Lower bounds from smaller clusters, for charges (+3, −1, −1, −1) of masses (∞, 5, 5, 1) in a plane

Four point charges move in a continuous plane, with H = Σ pᵢ²/2mᵢ + Σᵢ<ⱼ qᵢqⱼ/rᵢⱼ and ħ = 1. Particles 1 to 4 have charges +3, −1, −1, −1 and masses ∞, 5, 5, 1. E is the bottom of the spectrum, with identical particles symmetric in space. Labels such as 12 name groups of particles. Bound E by splitting H.

Bounds are rounded outwards (lower ones down, upper ones up). Gaps, and percentages of them, come from the printed numbers.

If H is split into pieces, E is at least the sum of their ground energies. An attraction −g/r with kinetic energy νk²/2, where the momentum k is conjugate to the separation, has the ground energy −2g²/ν. An isolated pair has ν = 1/mᵢ + 1/mⱼ:
attracting pairs | g | ν | energy alone
12, 13 | 3 | 0.2 | −90
14 | 3 | 1 | −18

Drop the repulsions (23, 24, 34) and divide each particle's kinetic energy equally among its attractions. Rounded down, the pairs get ν₁₂ = ν₁₃ = 0.2; ν₁₄ = 1, so E ≥ −2[2 × 9/0.2 + 9/1] = −198.00. Letting each k mix in the other particles' momenta was found to gain under 2%.

A triple can also keep part of a repulsion. Each takes a positive part of the kinetic form, which fixes its three ν (rounded here, with their shares of the isolated values; the rest of each is spent in triples that lack that pair). Its energy is at least inf (hφ)/φ for its Hamiltonian h and any φ > 0 (Barta). Here log φ is a polynomial of 255 terms in compactified distances, and Bernstein expansions verify the infimum. With optimized shares:
123: potential −2.73/r₁₂ − 2.73/r₁₃ + 1/r₂₃, with ν₁₂ = 0.1814 (91%), ν₁₃ = 0.1814 (91%), ν₂₃ = 0.3601 (90%). Its pair 12 alone would have −82.17, and the triple is above −132.576.
124 (and likewise 134): potential −0.27/r₁₂ − 1.5/r₁₄ + 1/r₂₄, with ν₁₂ = 0.01860 (9.3%), ν₁₄ = 0.49953 (50%), ν₂₄ = 0.49831 (42%). Its pair 14 alone would have −9.008, and the triple is above −9.313.
So E ≥ −132.576 − 2 × 9.313 ≥ −151.21.

From above, 200 correlated Gaussians give E ≤ −150.03, in ball arithmetic. Relative to that energy:
pieces | E ≥ | gap | seconds
pairs, equal shares | −198.00 | 32% | –
triples | −151.21 | 0.79% | 40
Thus −151.21 ≤ E ≤ −150.03, from the row for triples. Triples close 98% of the gap that pairs leave.

The rest is uncertified. The triples' own trial energies add up to −150.11, so up to about 93% of their gap comes from bounding them, and the rest from the splitting. With the repulsions dropped, the best triples would give about −198. In the Gaussian state the repulsion is 29.1 (23) and 8.84 (24, 34), or 79% of the pairs' gap of 47.97. Each triple's mean in that state exceeds its bound. The last column is the loss, relative to |E|, of the best splitting without that triple and its copies.
triple | mean | excess, over all copies | loss without it
123 | −132.236 | 0.340 | 21%
124 (×2) | −8.900 | 0.826 | 10%

The relaxations' optimal ⟨1/r⟩, beside the Gaussian state's:
pairs | coupling | triples' optimum | Gaussians
12, 13 | −3 | 54 | 54.0
14 | −3 | 4.8 | 4.64
23 | +1 | 29 | 29.1
24, 34 | +1 | 4.4 | 4.42